A two-dimensional donor in a disc with a harmonic potential: Temple and Lehmann bounds

In effective atomic units, H = −½∇² − 1/r + 0.005r² acts in the 2D continuum region r < 6, with ψ = 0 at r = 6. States go as e^(imφ). Enclose E, the second level with m = −2. Levels are counted within that sector.

Bounds, including intermediate ones, are rounded outwards (lower ones down, upper ones up). Gaps and percentages come from the printed numbers.

If E < ρ ≤ E₃, the third level, then (H − E)(H − ρ) ≥ 0. That gives Temple's E ≥ ⟨H⟩ − variance/(ρ − ⟨H⟩) whenever ⟨H⟩ < ρ. The term 0.005r² is at least 0. Removing the wall at r = 6 lowers every level, to the Coulomb level n = 2 + 5/2 = 9/2, so E₃ ≥ −1²/(2·4.5²) ≥ −0.02470. A share 0.21 of the kinetic energy holds −1/r above its level n = 5/2, −0.08/0.21. The other 0.79 sees the empty cavity, whose third level exceeds 1.875, so E₃ ≥ 0.79·1.875 − 0.08/0.21 ≥ 1.100. The tangent 1/r ≤ (7/8)/r² + 2/7 turns the empty cavity's Bessel order 2 into 3/2. That function's third positive zero exceeds 10.904, so E₃ ≥ 10.904²/72 − 2/7 ≥ 1.365. Rounding down, take ρ = 1.36.

Put r = 6x and write the radial function as r² f(x). On 0 < x < 1,
  Hf = [−25x f″ − 125f′ − (300 − 324x³)f]/(1800x).
The measure is x⁵ dx, and f needs f(1) = 0. The first three basis functions are
  f₁ = 1 − x,  Hf₁ = −(7/72)/x + 1/6 + (9/50)x² − (9/50)x³
  f₂ = x − x²,  Hf₂ = −(5/72)/x + (1/6)x + (9/50)x³ − (9/50)x⁴
  f₃ = x² − x³,  Hf₃ = −1/6 + (1/8)x + (1/6)x² + (9/50)x⁴ − (9/50)x⁵
i, j | ⟨fᵢ, fⱼ⟩ | ⟨fᵢ, Hfⱼ⟩ | ⟨Hfᵢ, Hfⱼ⟩
1, 1 | 1/168 | 29/23625 | 547867/712800000
1, 2 | 1/252 | 2131/2079000 | 3800501/4324320000
2, 2 | 1/360 | 971/1039500 | ≈0.00104773290
1, 3 | 1/360 | 2023/2376000 | 672619/720720000
2, 3 | 1/495 | 35527/43243200 | 9304481/8108100000
3, 3 | 1/660 | 1019/1351350 | ≈0.00129269228

The 2×2 secular equation 3403125ε² − 3608550ε + 414823 = 0 has roots 0.13119 and 0.92918 (rounded up), so E ≤ 0.92918. Lehmann's vector, which maximizes the Temple bound, is near
  f = 2f₁ − f₂ = 2 − 3x + x²,
  Hf = −(1/8)/x + 1/3 − (1/6)x + (9/25)x² − (27/50)x³ + (9/50)x⁴,
with ⟨H⟩ = 3626/22275 ≈ 0.1628 and variance 0.03013. Subtracting 0.03013/1.197 ≈ 0.0252 gives E ≥ 0.1376.
The 3×3 secular equation ε³ − 2.983407ε² + 1.843063ε − 0.1874729 ≈ 0 has roots 0.12654, 0.68087 and 2.1761 (rounded up), so E ≤ 0.68087. Lehmann's vector is near
  f = 17f₁ − 44f₂ + 25f₃ = 17 − 61x + 69x² − 25x³,
  Hf = (101/72)/x − 4/3 − (101/24)x + (542/75)x² − (549/50)x³ + (621/50)x⁴ − (9/2)x⁵,
with ⟨H⟩ = 624251/906100 ≈ 0.6889 and variance 0.01614. Subtracting 0.01614/0.6711 ≈ 0.0241 gives E ≥ 0.6648.

More polynomials close the gap, which is given relative to Δ = E₃ − E ≈ 0.842:
functions | Ritz upper | Temple with Ritz's vector | Lehmann lower | gap/Δ | seconds
2 | 0.93 | −1.12 | 0.13 | 0.95 | 0.003
3 | 0.681 | 0.625 | 0.665 | 0.019 | 0.003
4 | 0.680 | 0.655 | 0.667 | 0.015 | 0.004
5 | 0.67710 | 0.67440 | 0.67648 | 7.4e-4 | 0.006
7 | 0.6769967 | 0.6769722 | 0.6769882 | 1.0e-5 | 0.009
9 | 0.676996141 | 0.676996068 | 0.676996115 | 3.1e-8 | 0.01

The lower bound that each floor gives, with three functions (the last is min Hψ/ψ for a polynomial with two nodes):
floor | ρ | Lehmann
free atom | −0.0247 | no bound
shared kinetic energy | 1.1 | 0.6527
inverse-square tangent | 1.365 | 0.6661
local energy | 1.518 | 0.6700
At ρ = 1.36, raising the lower bound from 0.665 to 0.676996115 closes 75% of the 3-function gap.

Local-energy bounds on the same level with ∂ψ/∂r = −σψ at r = 6:
σ | lower | upper
0 | 0.35908 | 0.35909
0.2 | 0.40056 | 0.40057
2 | 0.57416 | 0.57417
∞ (ψ = 0) | 0.67699 | 0.67700